A one-dimensional cluster ABC with contact forces

The real line holds one particle A of mass 1, one particle B of mass 2 and one particle C of mass 3. H = Σpᵢ²/2mᵢ + Σgᵢⱼδ(xᵢ − xⱼ) over three pairs (ħ = 1), where g(AB) = 0, g(AC) = −1 and g(BC) = −2. Is ABC stable, and where is the bottom E of its spectrum?

Decimal bounds, including those on the margin of stability, are rounded outwards (lower ones down, upper ones up). Percentages come from the printed bounds.

A pair of reduced mass μ has the cusp exp(−κ|x|), with κ = −μg: κ(AB) = 0 × 2/3 = 0, κ(AC) = 1 × 3/4 = 3/4 and κ(BC) = 2 × 6/5 = 12/5. So AC is bound at −½ × 3/4 × 1 = −3/8 and BC is bound at −½ × 12/5 × 2 = −12/5.

Hall–Post: the internal kinetic energy is the sum of the pairs' relative ones with weights (mᵢ + mⱼ)/6, and each weight divides that pair's energy. That gives E ≥ −(3/8)/(2/3) − (12/5)/(5/6) = −1377/400 = −3.4425.

Barta: E is at least the least Hψ/ψ of any positive ψ. The product ψ of the three cusps cancels every δ, and decays in each gap at the rate a = Σκ of the pairs spanning it. With vᵢ = −∂ᵢ ln ψ/mᵢ, the three orderings up to reflection have
ordering | a | v | Hψ/ψ = −Σ½mv² | probability
ABC | 3/4, 63/20 | −3/4, −6/5, 21/20 | −9/32 − 36/25 − 1323/800 = −27/8 | 8/21
ACB | 3/4, 12/5 | −3/4, −11/20, 6/5 | −9/32 − 363/800 − 36/25 = −87/40 | 1/2
BAC | 12/5, 63/20 | −6/5, −3/4, 21/20 | −36/25 − 9/32 − 1323/800 = −27/8 | 5/42
The least value, in ABC and BAC, proves E ≥ −27/8 = −3.3750. The probabilities go as 1/Πa, and averaging gives E ≤ −111/40 = −2.7750.

The v need not be a gradient. Squaring ∂ᵢ + mᵢvᵢ proves E ≥ −max Σ½mv² whenever the separation speeds of two neighbours, before and after their exchange, add up to at least −2g: 0 for AB, 2 for AC and 4 for BC. The optimum rounds to this, with v reversed and negated in mirror images.
ordering | v | Σ½mv²
ABC | −0.73, −1.08, 0.96 | 2.81525
ACB | −0.91, −0.6, 1.36 | 2.80365
BAC | −1.08, −0.73, 0.96 | 2.81525
In ACB, for instance, AC has 0.31 + 1.69 = 2 with CAB and CB has 1.96 + 2.04 = 4 with ABC. Hence E ≥ −2.81525.

For an upper bound, let the rate in a gap depend freely on the two groups that it separates: a = 0.82 for A–BC, 2.5 for B–AC and 3 for C–AB.
ordering | probability | v | Σ½mv² | contacts Σga
ABC | 0.3956 | −0.82, −1.09, 1 | 3.024 | −6
ACB | 0.4747 | −0.82, −0.56, 1.25 | 2.369 | −0.82 − 5 = −5.82
BAC | 0.1297 | −1.25, −0.5, 1 | 3.188 | −3
The unrounded entries give E ≤ −2.7908, and sums of 3, 8 and 24 such functions give −2.7947, −2.7981 and −2.7988 (0.49 s).

Against E ≤ −2.7988, relative gaps are 23% for Hall–Post, 21% for Barta and 0.41% for the unrounded v, whose bound is −2.8102 (8 ms). Uncertified, the optimum's multipliers (and the trial state) give probability 0.442 (0.461) to ACB, 0.417 (0.408) to ABC and 0.141 (0.131) to BAC, while ⟨δ⟩ is 0.61 (0.63) for AB, 0.81 (0.79) for AC and 2.41 (2.41) for BC.

Thresholds are −12/5 for A + BC, −3/8 for B + AC and 0 for C + AB. So ABC is stable, by at least 0.3988 and at most 0.4102, against A + BC.